Building a superpotential for the Morse potential, one function at a time

In the continuum in three dimensions, H = −∇² + V(r) (ħ = 1, mass ½), with V(r) = 300(5e^(−2r) − 2e^(−r)). Bound the lowest level E with ℓ = 3 and with ℓ = 6 by factorizing H. Errors are relative to the binding energy.

Bounds are rounded outwards (lower ones down, upper ones up). Errors come from the printed numbers, unless stated otherwise.

For ℓ = 3 and any φ(r), let A = d/dr − 4/r + φ. On reduced radial functions H = A†A + L, where L = V + φ′ + 8φ/r − φ², so E ≥ inf L (Barta), as A†A ≥ 0. If the solution of Au = 0 has a finite norm and energy, it gives the upper bound ⟨L⟩. Maximizing inf L is a convex problem. Of 27 candidate terms, each step adds the one that does best and can be rounded and proved in interval arithmetic, with near ties going to the shorter formula. A few of the others, picked by rank, are compared with it, using unrounded and uncertified optima. The tables give each step's bounds, L at a few radii, and the time to round and prove the lower bound. Errors are measured from the middle of the node count's interval.

1. Alone, r/√(25 + r²) leaves an error of 9.7%. Using r/(25 + r²) instead would make it about the same, and using r e^(−0.04r²) instead would make it about the same. With φ = 7r/√(25 + r²), L = 63/√(25 + r²) − 49r²/(25 + r²) − 7r²/(25 + r²)^(3/2) − 600e^(−r) + 1500e^(−2r) ≥ −52.9, tightest at r ≈ 1.7. Here u = r⁴ exp(−7√(25 + r²)).
2. Adding r e^(−r²) removes 23% of the error. That gain would be 25% as large with r e^(−2r), under 1% with 1/√r and under 1% with a constant. With φ = 7.1r/√(25 + r²) − 8r e^(−r²), L = 63.9/√(25 + r²) − 50.41r²/(25 + r²) − 7.1r²/(25 + r²)^(3/2) − 600e^(−r) + 1500e^(−2r) − 72e^(−r²) + 16r²e^(−r²) + 113.6r²e^(−r²)/√(25 + r²) − 64r²e^(−2r²) ≥ −51.8, tightest at r ≈ 1.6. Here u = r⁴ exp(−7.1√(25 + r²) − 4e^(−r²)).
3. Adding r/(25 + r²) removes 87% of the error. That gain would be 99.9% as large with r e^(−0.04r²), 92% with e^(−0.2r) and 91% with 1/r. With φ = 6r/√(25 + r²) − 14.2r e^(−r²) + 25r/(25 + r²), L = 54/√(25 + r²) + 225/(25 + r²) − 36r²/(25 + r²) − 306r²/(25 + r²)^(3/2) − 600e^(−r) − 675r²/(25 + r²)² + 1500e^(−2r) − 127.8e^(−r²) + 28.4r²e^(−r²) + 170.4r²e^(−r²)/√(25 + r²) + 710r²e^(−r²)/(25 + r²) − 201.64r²e^(−2r²) ≥ −48.7, tightest at r ≈ 1.2, 1.8 and 11.
4. Adding r e^(−2r) removes 90% of the error. That gain would be 95% as large with r/(0.25 + r²). With φ = −0.6r/√(25 + r²) − 1.7r e^(−r²) + 78.8r/(25 + r²) − 40.06r e^(−2r), φ′ = −15/(25 + r²)^(3/2) + 1.7(2r² − 1)e^(−r²) − 78.8(5 + r)(r − 5)/(25 + r²)² + 40.06(2r − 1)e^(−2r) and L ≥ −48.267, tightest at r ≈ 1.5 and 2.0.
5. Adding r/(1 + r²) removes 87% of the error. That gain would be 99% as large with r e^(−0.2r). With φ = 5.1r/√(25 + r²) + 3.2r e^(−r²) + 25.6r/(25 + r²) − 73.58r e^(−2r) + 6.4847r/(1 + r²), φ′ = 127.5/(25 + r²)^(3/2) + 3.2(1 − 2r²)e^(−r²) − 25.6(5 + r)(r − 5)/(25 + r²)² + 73.58(2r − 1)e^(−2r) − 6.4847(1 + r)(r − 1)/(1 + r²)² and L ≥ −48.2251, tightest at r ≈ 1.6 and 2.1.

A validated node count gives −48.2190411 < E < −48.2190410.
step | lower | error | upper | error | L(1) | L(1.5) | L(1.7) | L(2) | L(3) | time
1 | −52.9 | 9.7% | −44.3 | 8.1% | −7.3 | −51.3 | −52.8 | −49.0 | −28.6 | 30 ms
2 | −51.8 | 7.4% | −46.1 | 4.4% | −28.3 | −51.5 | −51.4 | −47.7 | −28.8 | 60 ms
3 | −48.7 | 1.0% | −48.160 | 0.12% | −44.69 | −48.31 | −48.57 | −48.37 | −38.88 | 0.1 s
4 | −48.267 | 0.099% | u ∉ L² | – | −43.88 | −48.266 | −48.247 | −48.266 | −47.985 | 0.2 s
5 | −48.2251 | 0.013% | −48.219008 | 0.000069% | −48.1302 | −48.2245 | −48.2229 | −48.2244 | −47.484 | 0.3 s

Refitting without one term multiplies the final unrounded error by 1.8 (r/√(25 + r²)), 5.3 (r e^(−r²)), 46 (r/(25 + r²)), 19 (r e^(−2r)) and 8.1 (r/(1 + r²)). At step 5 the dual optimum (uncertified), the lowest-energy distribution that these terms can't rule out, puts probabilities 0.0297, 0.5206, 0.4495 and 0.0002 at r ≈ 1.15, 1.55, 2.05 and 7.52. Its ⟨r⟩ ≈ 1.76 and ⟨V⟩ ≈ −55.8 compare with the true 1.76 and −55.9.

For ℓ = 6, L = V + φ′ + 14φ/r − φ².

1. Alone, r/(25 + r²) leaves an error of 7.4%. Using r e^(−0.04r²) instead would make it about the same, and using r e^(−0.2r) instead would make it 1.1 times as large. With φ = 63r/(25 + r²), L = 945/(25 + r²) − 600e^(−r) − 4095r²/(25 + r²)² + 1500e^(−2r) ≥ −41.4, tightest at r ≈ 1.8. Here u = r⁷ (25 + r²)^(−63/2).
2. Adding r e^(−r²) removes 84% of the error. That gain would be 83% as large with r e^(−2r). With φ = 69r/(25 + r²) − 11.5r e^(−r²), L = 1035/(25 + r²) − 600e^(−r) − 4899r²/(25 + r²)² + 1500e^(−2r) − 172.5e^(−r²) + 23r²e^(−r²) + 1587r²e^(−r²)/(25 + r²) − 132.25r²e^(−2r²) ≥ −39, tightest at r ≈ 2.0. Here u = r⁷ (25 + r²)^(−69/2) exp(−5.75e^(−r²)).
3. Adding r e^(−2r) removes 59% of the error. That gain would be 90% as large with r/√(4 + r²). With φ = 74.5r/(25 + r²) − 6.6r e^(−r²) − 14.7r e^(−2r), L = 1117.5/(25 + r²) − 600e^(−r) − 5699.25r²/(25 + r²)² + 1279.5e^(−2r) + 29.4r e^(−2r) + 2190.3r²e^(−2r)/(25 + r²) − 216.09r²e^(−4r) − 99e^(−r²) + 13.2r²e^(−r²) + 983.4r²e^(−r²)/(25 + r²) − 194.04r²e^(−r(2 + r)) − 43.56r²e^(−2r²) ≥ −38.73, tightest at r ≈ 1.9.

A validated node count gives −38.54454 < E < −38.54453.
step | lower | error | upper | error | L(1) | L(1.6) | L(1.9) | L(2.2) | L(3) | time
1 | −41.4 | 7.4% | −37.0 | 4.0% | 12.6 | −39.5 | −41.2 | −38.7 | −30.2 | 30 ms
2 | −39 | 1.2% | −38.522 | 0.058% | −35.61 | −38.36 | −38.97 | −38.50 | −33.80 | 60 ms
3 | −38.73 | 0.48% | −38.5390 | 0.014% | −34.80 | −38.56 | −38.72 | −38.42 | −36.53 | 0.1 s

At step 3 the dual optimum (uncertified), the lowest-energy distribution that these terms can't rule out, puts probabilities 0.10, 0.87 and 0.03 at r ≈ 1.31, 1.90 and 5.30. Its ⟨r⟩ ≈ 1.94 and ⟨V⟩ ≈ −54.2 compare with the true 1.89 and −54.4.

These factorizations alone put the excitation energy between 9.48 and 9.69.